20 strictly correlated electrons in a Gaussian dot with a dome-shaped core

In the continuous plane, 20 electrons have a density ρ that is the sum of a part ∝ (1 − r²/4)² for r < 2, holding 6, and a part ∝ exp(−r²/4), holding 14. Pairs at distance d repel with w = 1/√(d² + 0.25). V is the least mean repulsion of any plan, a joint distribution of the 20 positions with density ρ.

Bounds on V are rounded outwards (lower ones down, upper ones up), and percentages come from the printed numbers.

A first bound uses only ∫r²ρ = 6·1 + 14·4 = 62. As Σ_{i<j} d² = 20Σ|r_i|² − |Σr_i|², the mean d² of the 190 pairs is at most (2/19)·62 ≈ 6.53, and since w is falling and convex in d², V is at least 190 times w at that d²: V ≥ 72.

Upper bounds. The mean number N(r) within r is 1, 2, … at r = 0.358, 0.513, 0.637, 0.747, 0.849, 0.946, 1.04, 1.14, 1.23, 1.33, 1.44, 1.56, 1.69, 1.84, 2.03, 2.24, 2.48, 2.79, 3.25. Cut ρ into 2000 thin annuli of equal weight, deal them into 100 equally likely configurations, optimize each one's angles and rotate it at random. Placing electrons at N(r) = t, 1 + t, 2 + t, … for 0 < t < 1 gives V ≤ 102.417, the zigzag t, 2 − t, 2 + t, 4 − t, 4 + t, … gives 102.362, and annealing the deal gives 102.305 (13 s).

Lower bounds. Suppose w ≥ g = u(r) + u(r′) + Σ_{l≤L} K_l(r, r′) cos lθ at all radii and mutual angles θ, where each kernel K_l is positive semidefinite. Summed over all pairs and self-pairs, its term is a sum of squared multipole moments, which average at least those of ρ (zero for l > 0). So V ≥ 19∫ρu + ½∬ρρK₀ − ½Σ∫ρK_l(r, r). A semidefinite program finds g in 20 radial splines, and interval arithmetic checks it everywhere, lowering it slightly where needed. Gaps to the best plan are relative to its repulsion:
L | unknowns | V ≥ | gap | time | g at r = r′ = 1.3
0 | 210 | 73.068 | 29% | 6 s | 0.378
1 | 420 | 91.918 | 10% | 9 s | 0.523 + 0.213 cos θ
2 | 630 | 98.319 | 3.9% | 11 s | 0.600 + 0.319 cos θ + 0.097 cos 2θ
3 | 840 | 100.773 | 1.5% | 12 s | 0.645 + 0.381 cos θ + 0.147 cos 2θ + 0.046 cos 3θ
4 | 1050 | 101.742 | 0.55% | 15 s | 0.671 + 0.421 cos θ + 0.177 cos 2θ + 0.071 cos 3θ + 0.022 cos 4θ
6 | 1470 | 102.220 | 0.083% | 27 s | 0.697 + 0.463 cos θ + 0.211 cos 2θ + 0.100 cos 3θ + 0.044 cos 4θ + 0.016 cos 5θ + 0.005 cos 6θ
8 | 1890 | 102.247 | 0.057% | 31 s | 0.702 + 0.472 cos θ + 0.219 cos 2θ + 0.106 cos 3θ + 0.049 cos 4θ + 0.021 cos 5θ + 0.007 cos 6θ + 0.002 cos 7θ
12 | 2730 | 102.250 | 0.054% | 68 s | 0.701 + 0.471 cos θ + 0.218 cos 2θ + 0.105 cos 3θ + 0.049 cos 4θ + 0.020 cos 5θ + 0.007 cos 6θ + 0.002 cos 7θ
Terms of g under 0.0005 in size are left out.

So 102.250 ≤ V ≤ 102.305. What follows is uncertified.

The bound's derivative approximates the Kantorovich potential v = δV/δρ; a trap −v would balance the repulsion. The last three columns are averages over the best plan, for an electron at r and for the count within r:
r | N(r) | ρ | v − v(4.1) | outward force | distance to nearest neighbour | count's variance
0.16 | 0.20 | 2.5 | 10.0 | 0.75 | 0.63 | 0.2
0.28 | 0.62 | 2.5 | 9.90 | 1.2 | 0.63 | 0.2
0.6 | 2.68 | 2.2 | 9.28 | 2.6 | 0.62 | 0.5
0.83 | 4.81 | 1.9 | 8.59 | 3.3 | 0.70 | 0.7
1 | 6.57 | 1.7 | 8.00 | 3.7 | 0.67 | 0.6
1.2 | 8.66 | 1.4 | 7.23 | 3.9 | 0.77 | 0.5
1.4 | 10.63 | 1.1 | 6.44 | 3.9 | 0.83 | 0.4
1.7 | 13.07 | 0.65 | 5.28 | 3.7 | 0.97 | 0.5
2.1 | 15.35 | 0.37 | 3.90 | 3.2 | 1.1 | 0.4
2.6 | 17.42 | 0.21 | 2.50 | 2.4 | 1.4 | 0.4
3.5 | 19.35 | 0.052 | 0.778 | 1.5 | 2.1 | 0.2
4.1 | 19.79 | 0.017 | 0 | 1.1 | 2.5 | 0.2

How closely the rounded series for g follow w at r = r′ = 1.3 (rounded and not yet lowered, they can slightly exceed it):
θ | w | L = 1 | L = 2 | L = 4 | L = 12
15° | 1.655 | 0.729 | 0.992 | 1.292 | 1.448
30° | 1.193 | 0.707 | 0.925 | 1.113 | 1.167
45° | 0.898 | 0.674 | 0.826 | 0.896 | 0.898
60° | 0.718 | 0.630 | 0.711 | 0.711 | 0.716
75° | 0.602 | 0.578 | 0.599 | 0.587 | 0.602
90° | 0.525 | 0.523 | 0.503 | 0.516 | 0.525
105° | 0.471 | 0.468 | 0.433 | 0.470 | 0.472
120° | 0.434 | 0.417 | 0.392 | 0.432 | 0.433
150° | 0.391 | 0.339 | 0.372 | 0.384 | 0.390
180° | 0.378 | 0.310 | 0.378 | 0.378 | 0.377

Each program's dual is a relaxed pair distribution. In any plan 20 + 2⟨Σ_{i<j} cos lθ⟩ is a mean square, but these distributions need to keep it nonnegative only for l ≤ L:
l | L = 1 | L = 2 | L = 4 | L = 12 | plan
1 | 0.1 | 0.1 | 0.2 | 0.3 | 0.3
2 | −351 | 0.6 | 0.5 | 0.5 | 0.8
3 | 76 | −337 | 3 | 2.0 | 2.8
4 | 371 | 91 | 1.4 | 6 | 4
5 | −67 | 51 | −257 | 1.7 | 2.9
6 | −300 | 331 | 116 | 16 | 13